⁹³Zr in the d5/2–s1/2–d3/2–g7/2 shell model with a surface delta force

⁹³Zr is modelled as three neutrons outside an inert ⁹⁰Zr core, in the finite basis of the orbits 1d5/2, 2s1/2, 1d3/2 and 0g7/2 at ε = 0, 1.2, 2 and 2.2 MeV. They interact only through the surface delta force −4πA δ(Ω₁₂), with all radial integrals set to 1 and A = 0.25 MeV. Bound the ground-state energy E, the lowest of 145 levels.

Bounds are rounded outwards (lower ones down, upper ones up). Gaps come from the printed numbers, and each set of other percentages is rounded to sum to 100%, counting any unlisted rest.

Some diagonal elements of the interaction V, in MeV:
d5/2–d5/2, J = 0, 2, 4: −0.75, −0.17, −0.07
d5/2–s1/2, J = 2, 3: −0.30, 0
d5/2–d3/2, J = 1…4: 0, −0.09, 0, −0.29
s1/2–s1/2, J = 0: −0.25
s1/2–d3/2, J = 1, 2: 0, −0.20
d3/2–d3/2, J = 0, 2: −0.50, −0.10
Between J = 0 pairs in d5/2, s1/2, d3/2, g7/2, V ≈ [−0.75, −0.43, −0.61, −0.87; −0.43, −0.25, −0.35, −0.50; −0.61, −0.35, −0.50, −0.71; −0.87, −0.50, −0.71, −1.00].

Average over all determinants of (d5/2)³. Pair counts times means of the unrounded V are 3·(−0.150) for d5/2–d5/2. With Σε = 0, this centroid, which E can't exceed, is about −0.45.

H is the sum over 3 pairs of V + (ε₁ + ε₂)/2, whose lowest eigenvalues are at least −1.512 (J = 0), −0.633 (J = 2), −0.172 (J = 4) and 0.257 (J = 2). So E ≥ 3·(−1.512) ≥ −4.54. By Sasaki's bound one pair state holds at most (3 − 1)/2 = one pair, so filling the multiplets gives E ≥ 1·(−1.512) + 2·(−0.633) ≥ −2.78.

Minimizing ⟨H⟩ over two-body density matrices that obey necessary conditions gives a lower bound. Coupled to good angular momentum, the matrix has 94 entries. D, Q and G require ⟨O†O⟩ ≥ 0 for O = aa, a†a† and a†a, and T1 and T2 require ⟨O†O + OO†⟩ ≥ 0 for a†a†a† and a†a†a, in blocks labelled by the rank of O. Where a row's optimum clearly violates a block not yet imposed, one is named.
conditions | blocks, largest size | E ≥ | gap | violated eigenvalue | time
D | 7, 8 | −4.54 | 138% | G(1): −0.35 | 20 ms
DQ | 14, 8 | −4.54 | 138% | G(1): −0.35 | 30 ms
DG | 15, 13 | −1.71 | 24% | T1(3/2): −0.034 | 70 ms
DQG | 22, 13 | −1.71 | 24% | T1(3/2): −0.034 | 80 ms
+T1 | 31, 28 | −1.70 | 24% | T2(1/2): −0.0075 | 0.2 s
+T2 | 41, 89 | −1.68 | 23% | – | 2 s
From above, Hartree–Fock (80 ms) gives −0.61 and diagonalization (145 states, 20 ms) gives −1.10. So −1.68 ≤ E ≤ −1.10 MeV, with the lower bound from the +T2 row, whose own certificate isn't printed. Gaps to that upper bound are shares of 2.50 MeV, the depth of V's lowest eigenvalue.

In the trial state, the DQG certificate's squares make up its gap of 0.61 MeV (G 99%, D 1%). Of its 8 G blocks, these matter most. Listed, from unrounded values, are the lowest eigenvalue at the DQ optimum, the MeV lost if the block is dropped, its squares' value in the trial state, and the main transitions in its leading square.
block | eigenvalue | loss | value | transitions
(1) | −0.35 | 0.15 | 0.29 | 46% g7/2→d5/2, 34% g7/2→g7/2, 8% d3/2→d3/2
(3) | −0.35 | 0.15 | 0.22 | 22% g7/2→s1/2, 17% g7/2→g7/2, 17% d3/2→d3/2
(2) | −0.18 | 0.013 | 0.04 | 35% g7/2→d5/2, 21% d3/2→d5/2, 14% s1/2→d5/2
(4) | −0.12 | 0.0079 | 0.03 | 49% g7/2→d5/2, 35% d3/2→d5/2, 8% g7/2→s1/2

The orbits' occupations (uncertified), and the number of pairs in the fullest J = 0 state, with I the total spin:
optimum | d5/2 | s1/2 | d3/2 | g7/2 | pairs | ⟨I²⟩
DQ | 2.07 | 0.21 | 0.26 | 0.46 | 3.00 | −26.5
DQG | 2.67 | 0.09 | 0.09 | 0.15 | 1.29 | 0.005
+T1 | 2.62 | 0.11 | 0.10 | 0.17 | 1.27 | 0.01
+T2 | 2.56 | 0.14 | 0.12 | 0.19 | 1.30 | 0.03
Hartree–Fock | 2.96 | 0.03 | 0.005 | 0.002 | 0.32 | 8.8
diagonalization | 2.80 | 0.06 | 0.06 | 0.09 | 0.68 | 8.8
The +T2 optimum is still no state, as an odd number of nucleons has ⟨I²⟩ ≥ 3/4.

With ⟨H⟩ ≤ −1.1 added, the last rung proves that the lowest state has, on average, 1.78 to 2.95 nucleons in d5/2, 0.00 to 0.77 in s1/2, 0.00 to 0.62 in d3/2 and 0.00 to 0.75 in g7/2.